Electron capture from He⁺ (n = 3) into N⁶⁺ (n = 9)

An electron in ℝ³ has H = −½Δ − 7/r_A − 2/r_B in atomic units, with A and B fixed R apart. In ξ = (r_A+r_B)/R and η = (r_B−r_A)/R, the level 11nσ of NHe⁸⁺ has axial angular momentum m = 0, no node in ξ and 10 nodes in η, and 12oσ has one more in η (the names are those of the united atom). How close do their energies E come for 50 ≤ R ≤ 70?

Bounds are rounded outwards (lower ones down, upper ones up). Percentages and the tables' bounds on the gap come from the printed numbers.

A's n = 9 parabolic state with n₁ = 0, n₂ = 8 has E ≈ −49/162 − 2/R − 216/(7R²) − 502.5/R³, and B's n = 3 state with n₂ = 2 has E ≈ −2/9 − 7/R − 63/(2R²) − 126/R³. To order 1/R these uncertified curves meet at 5/(13/162) = 62.3, and with all their terms at 61.2. Their combinations have 8 + 2 = 10 or 11 nodes in η.

With E = −2p²/R², 2r_Ar_B(H−E) is the sum of X = −∂(ξ²−1)∂ + p²(ξ²−1) − 9Rξ on ξ > 1 and Y = −∂(1−η²)∂ + p²(1−η²) − 5Rη on |η| < 1. Both levels use X's lowest eigenvalue α, with Y's eleventh or twelfth β. Those never coincide, so 11nσ and 12oσ can't cross. As α + β grows with p and vanishes at a level, the level is above a trial energy exactly when α + β > 0 there. On Laguerre and Legendre series, X and Y are diagonal plus a sum of squares. Dropping the squares beyond a cut gives exact floors under α and β, and zeroing the coefficients beyond it gives ceilings.
At R = 60.58405 and p = 25.24335, 11nσ has α ≤ −505.7309 and β ≤ 505.7307, so α + β ≤ −0.0002, and 12oσ has α ≥ −505.73092 and β ≥ 505.73100, so α + β ≥ 0.00008. In Y, 637.2(1−η²) − 302.9η crests at η = −0.24 with the value 673.2, 167.5 above 11nσ's β ≈ 505.7, so the electron has to tunnel from B to A.

At 60.58405, cuts at N Laguerre and L Legendre terms give:
N | L | 11nσ | 12oσ | apart by at least | time
2 | 27 | [−0.439, −0.347] | [−0.360, −0.333] | overlap | 20 ms
2 | 30 | [−0.359, −0.347] | [−0.357, −0.344] | overlap | 20 ms
3 | 33 | [−0.34766, −0.34722] | [−0.34725, −0.34710] | overlap | 20 ms
3 | 36 | [−0.347248, −0.347221] | [−0.347243, −0.347219] | overlap | 30 ms
4 | 39 | [−0.34722252, −0.34722237] | [−0.34722211, −0.34722196] | 0.00000026 | 20 ms
5 | 42 | [−0.347222388, −0.347222386] | [−0.347221979, −0.347221977] | 0.000000407 | 20 ms

From 50 to 70 the two trade places. The last column has each one's probability (uncertified) of being on B's side of the crest in Y's potential.
R | 11nσ | 12oσ | gap ≤ | on B
50 | [−0.377, −0.376] | [−0.362, −0.361] | 0.016 | >0.99, <0.01
60.583 | [−0.3472246, −0.3472245] | [−0.3472233, −0.3472232] | 1.4×10⁻⁶ | 0.98, 0.02
60.5837 | [−0.34722304, −0.34722303] | [−0.34722247, −0.34722246] | 5.8×10⁻⁷ | 0.85, 0.15
60.58405 | [−0.3472223867, −0.3472223866] | [−0.3472219776, −0.3472219775] | 4.10×10⁻⁷ | 0.46, 0.54
60.5843 | [−0.34722204, −0.34722203] | [−0.34722152, −0.34722151] | 5.3×10⁻⁷ | 0.18, 0.82
60.585 | [−0.3472213, −0.3472212] | [−0.3472201, −0.3472200] | 1.3×10⁻⁶ | 0.03, 0.97
70 | [−0.340, −0.339] | [−0.330, −0.329] | 0.011 | <0.01, >0.99

A table says nothing between its rows, but the product RE falls as R grows, by the virial theorem. So on a stretch [x, y] the gap is at least (y × 12oσ's floor at y − x × 11nσ's ceiling at x)/y. For instance,
on [68.1, 70], (68.1×0.34 − 70×0.33)/70 ≥ 0.000771;
on [66.6, 68.1], (66.6×0.3418 − 68.1×0.3324)/68.1 ≥ 0.00187;
on [65.4, 66.6], (65.4×0.3428 − 66.6×0.3351)/66.6 ≥ 0.00152;
on [60.584075, 60.584107], (60.584075×0.34722234 − 60.584107×0.34722188)/60.584107 ≥ 2.76×10⁻⁷;
on [60.584044, 60.584075], (60.584044×0.34722239 − 60.584075×0.34722194)/60.584075 ≥ 2.72×10⁻⁷;
on [60.584014, 60.584044], (60.584014×0.34722244 − 60.584044×0.34722199)/60.584044 ≥ 2.78×10⁻⁷;
on [51.2, 53.2], (51.2×0.372 − 53.2×0.357)/53.2 ≥ 0.00101;
on [50, 51.2], (50×0.376 − 51.2×0.36)/51.2 ≥ 0.00718.
109 stretches prove a gap of at least 2.50×10⁻⁷, 155 stretches (3.8 s) prove 3.80×10⁻⁷, and 220 stretches (5.5 s) prove 4.00×10⁻⁷. So the least gap is in [4.00×10⁻⁷, 4.10×10⁻⁷], which fixes it to 2.5%; its top end is 0.00018% of He⁺'s n = 3 binding energy.

The slopes of the two series differ by 5/R² + 1.29/R³ − 1130/R⁴ = 0.00128 at R = 60.6. With that, Landau–Zener theory (no bound) gives even odds of capture in one passage at the radial speed π(4.10×10⁻⁷)²/(2 ln 2 × 0.00128) = 3.0×10⁻¹⁰.